Temple's inequality for a three-term power-law potential in three dimensions

(a) A particle in three dimensions has H = −∇² + V with V = r/10 − 2/r + 4/r² (ħ²/2m = 1). E₀ is its lowest energy with angular momentum ℓ = 1. Enclose E₀ from the mean and variance of H in simple states, with a proved bound on the next level.
(b) As in (a), with V = r/10 − 4/r + 4/r².
(c) As in (a), with V = r/10 − 6/r + 4/r².

Bounds are rounded outwards (lower ones down, upper ones up), ρ is rounded down, and energy variances are rounded up. Gaps and percentages come from the rounded numbers as printed.

(a) Writing ψ = rYf(r), with Y a spherical harmonic, makes f a radial function in 5 dimensions, with ∇²f = f″ + 4f′/r and weight r⁴.

Let E₁ be the next level in this sector. The Kratzer potential V₀ = 4/r² − 6/r has levels eₙ = −9/(n + 3)². Since
  r(V − V₀ − 24/19) = r²/10 − 24r/19 + 4 = (1/10)(r − 120/19)² + 4/361 ≥ 0
min–max gives E₁ ≥ −9/16 + 24/19 = 213/304.

If E₁ ≥ ρ, then (H − E₀)(H − ρ) ≥ 0, so a state of mean energy η < ρ and variance σ² gives Temple's bounds η − σ²/(ρ − η) ≤ E₀ ≤ η. Take ρ = 7/10.

For f = φ = r e^(−2r/3), (H + 4/9)f = (r/10 + 2/r)φ. Averaging over the normalized φ², ⟨rⁿ⁺¹⟩/⟨rⁿ⟩ = 3(n + 7)/4, so ⟨1/r²⟩ = 8/135, ⟨1/r⟩ = 2/9, ⟨r⟩ = 21/4 and ⟨r²⟩ = 63/2. Then
  (f, (H + 4/9)f) = ⟨r/10 + 2/r⟩ = 21/40 + 4/9 = 349/360
  ‖(H + 4/9)f‖² = ⟨r²/100 + 2/5 + 4/r²⟩ = 63/200 + 2/5 + 32/135 = 5141/5400
so η = −4/9 + 349/360 = 21/40 and σ² = 5141/5400 − (349/360)² < 0.0123. Thus E₀ ≥ 21/40 − 0.0123/(7/10 − 21/40) = 3183/7000 > 0.454.

So 0.454 ≤ E₀ ≤ 0.525, a gap of 16% of the height above the bottom of the well (0.435). Numerically (uncertified) E₀ ≈ 0.5111. On the same scale the lower bound misses it by 13%, and the upper by 3.2%. With the numerical E₁ ≈ 0.8801 for ρ, this state would give about 0.4904 (uncertified).

(b) The Kratzer potential V₀ = 4/r² − 6/r has levels eₙ = −9/(n + 3)². Since
  r(V − V₀ − 8/9) = r²/10 − 8r/9 + 2 = (1/10)(r − 40/9)² + 2/81 ≥ 0
min–max gives E₁ ≥ −9/16 + 8/9 = 47/144.

Take ρ = 8/25.

For f = φ = r e^(−5r/6), (H + 25/36)f = (r/10 + 1/r)φ. Averaging over the normalized φ², ⟨rⁿ⁺¹⟩/⟨rⁿ⟩ = 3(n + 7)/5, so ⟨1/r²⟩ = 5/54, ⟨1/r⟩ = 5/18, ⟨r⟩ = 21/5 and ⟨r²⟩ = 504/25. Then
  (f, (H + 25/36)f) = ⟨r/10 + 1/r⟩ = 21/50 + 5/18 = 157/225
  ‖(H + 25/36)f‖² = ⟨r²/100 + 1/5 + 1/r²⟩ = 126/625 + 1/5 + 5/54 = 16679/33750
so η = −25/36 + 157/225 = 1/300 and σ² = 16679/33750 − (157/225)² < 0.0073. Thus E₀ ≥ 1/300 − 0.0073/(8/25 − 1/300) = −281/14250 > −0.0198.

So −0.0198 ≤ E₀ ≤ 0.0034, a gap of 2.9% of the height above the bottom of the well (0.802). Numerically (uncertified) E₀ ≈ −0.00677. On the same scale the lower bound misses it by 1.6%, and the upper by 1.3%. With the numerical E₁ ≈ 0.4879 for ρ, this state would give about −0.01173 (uncertified).

(c) The Kratzer potential V₀ = 4/r² − 8/r has levels eₙ = −16/(n + 3)². Since
  r(V − V₀ − 8/9) = r²/10 − 8r/9 + 2 = (1/10)(r − 40/9)² + 2/81 ≥ 0
min–max gives E₁ ≥ −1 + 8/9 = −1/9.

Take ρ = −1/9.

For f = φ = r e^(−11r/10), (H + 121/100)f = (r/10 + 3/(5r))φ. Averaging over the normalized φ², ⟨rⁿ⁺¹⟩/⟨rⁿ⟩ = 5(n + 7)/11, so ⟨1/r²⟩ = 121/750, ⟨1/r⟩ = 11/30, ⟨r⟩ = 35/11 and ⟨r²⟩ = 1400/121. Then
  (f, (H + 121/100)f) = ⟨r/10 + 3/(5r)⟩ = 7/22 + 11/50 = 148/275
  ‖(H + 121/100)f‖² = ⟨r²/100 + 3/25 + 9/(25r²)⟩ = 14/121 + 3/25 + 363/6250 = 222173/756250
so η = −121/100 + 148/275 = −739/1100 and σ² = 222173/756250 − (148/275)² < 0.00415. Thus E₀ ≥ −739/1100 − 0.00415/(−1/9 + 739/1100) > −0.6793.

So −0.6793 ≤ E₀ ≤ −0.6718, a gap of 0.52% of the height above the bottom of the well (1.44). Numerically (uncertified) E₀ ≈ −0.67569. On the same scale the lower bound misses it by 0.25%, and the upper by 0.27%. With the numerical E₁ ≈ 0.02437 for ρ, this state would give about −0.67778 (uncertified).